Lower bounds from spin-reflection positivity for a 12-site piece of the triangular lattice in the attractive Hubbard model

The sites, with one orbital each, lie on a triangular grid:

         1
       2   3   4   5
 6   7   8   9  10
  11          12

The 20 nearest-neighbour bonds are 1–2–3–4–5, 6–7–8–9–10, 1–3, 2–7, 2–8, 3–8, 3–9, 4–9, 4–10, 5–10, 6–11, 7–11, 9–12 and 10–12. The Hamiltonian is H = −t Σ hᵢⱼ + U Σ nᵢ↑nᵢ↓, where hᵢⱼ = Σσ (c†ᵢσ cⱼσ + h.c.) hops along a bond. Here t = −1 and U = −3, so energies are in units of |t|.

E(N) is the lowest energy of this finite lattice model with N electrons. We certify E(10) and its even neighbours.

Bounds are rounded outwards (lower ones down, upper ones up), unless marked ≈. Differences and percentages come from the printed numbers, and errors marked < are rounded up.

Every multiplet of 10 electrons has a state with five of each spin. Its amplitudes form a 792×792 matrix W, indexed by the up and down occupations a and b. H acts as L(W) = TW + WT + D∘W, where T is the one-body operator for five spinless fermions, ∘ multiplies entries and D(a, b) = −3a·b. So D is minus a Gram matrix.

Replacing a Hermitian W by |W| can't raise that term and changes no other, so some lowest state has W₀ ⪰ 0 (Lieb). If W ≻ 0 and L(W) ⪰ eW, then E(10) tr(W₀W) = tr(W₀L(W)) ≥ e tr(W₀W). This matrix form of Barta's bound needs only 792×792 factorizations for 627,264 amplitudes. The one-electron levels are −2.1116, −1.8925, −1.6067, −1.3805, −1.1688, −1, 0.0375, 0.2005, 0.7345, 1.7394, 2.6278 and 3.8203. W = 1 has L(W) = 2T − 15, so the lowest five give e ≈ 2×(−8.1601) − 15 = −31.3202. The best determinant found gives −24.04864 and a converged Lanczos vector −25.03140. Errors below are measured from the latter, as shares of the correlation energy between the two, 0.98276.

The matrix exp(−βT) is a number-projected BCS state, and multiplying its entries by exp(−gD), a Gutzwiller factor, keeps it positive. With tr W² = 1 and δ = 10⁻⁷ added to the diagonal, the largest e and the Rayleigh quotient bracket E(10) (a dash is below −100):

β | g = 0 | g = 0.05 | g = 0.1 | g = 0.2 | g = 0.3
0.3 | [−26.9, −22.7] | [−27.3, −22.1] | [−27.7, −21.6] | [−28.4, −20.3] | [−29.0, −19.2]
0.5 | [−45, −23.8] | [−26.1, −23.7] | [−26.5, −23.3] | [−27.3, −22.3] | [−28.0, −20.9]
0.7 | [–, −24.14] | [−33.4, −24.28] | [−25.83, −24.17] | [−26.6, −23.3] | [−27.3, −22.0]
1.5 | [–, −23.7] | [−63, −24.37] | [−35.0, −24.68] | [−26.6, −24.56] | [−26.6, −23.6]
3 | [–, −23.4] | [−78, −24.13] | [−47, −24.54] | [−41, −24.65] | [−39, −23.9]
10 | [–, −23.5] | [–, −24.17] | [–, −24.57] | [–, −24.69] | [–, −24.03]

The best lower bound here, at β = 0.7 and g = 0.1, errs by 81%, and the best upper bound, at β = 10 and g = 0.2, by 35%. The latter state's own lower bound is worse than that of W = 1. Lanczos vectors grown from W = 1 needn't be positive, so δ is tuned for their lower bounds.

steps | least eigenvalue of W | δ | E(10) ≥ | error | E(10) ≤ | error
4 | −0.02 | 0.1 | −28.09 | 311% | −23.299 | 176%
8 | −0.008 | 0.03 | −26.21 | 120% | −24.682 | 36%
12 | −0.007 | 0.1 | −27.65 | 266% | −24.900 | 13%
16 | −0.004 | 0.1 | −28.46 | 349% | −24.980 | 5.2%
24 | −0.002 | 0.01 | −28.67 | 370% | −25.0291 | 0.23%
32 | −7×10⁻⁵ | 3×10⁻⁴ | −25.66 | 64% | −25.03135 | 0.0051%
48 | 4×10⁻⁷ | 3×10⁻⁶ | −25.047 | 1.6% | −25.03140 | <0.002%

After 108 Lanczos steps, W's eigenvalues begin 0.859, 0.197, 0.179, 0.175 and 0.169. With δ = 10⁻⁹ it proves −25.03141 ≤ E(10) ≤ −25.03140, in 7.9 s. Other sectors go the same way.

N | size of W | free electrons | E(N) ≥ | E(N) ≤ | E(N) − E(N − 2)
4 | 66 | −8.0082 | −10.8125 | −10.8124 | –
6 | 220 | −11.2216 | −15.7819 | −15.7818 | [−4.9695, −4.9693]
8 | 495 | −13.9826 | −20.5279 | −20.5278 | [−4.7461, −4.7459]
10 | 792 | −16.3202 | −25.0315 | −25.0314 | [−4.5037, −4.5035]
12 | 924 | −18.3202 | −29.1966 | −29.1965 | [−4.1652, −4.1650]
14 | 792 | −18.2452 | −32.4503 | −32.4502 | [−3.2538, −3.2536]

So at N = 10 the next pair costs 0.3383 to 0.3387 more than the last, against 0.3376 for free electrons.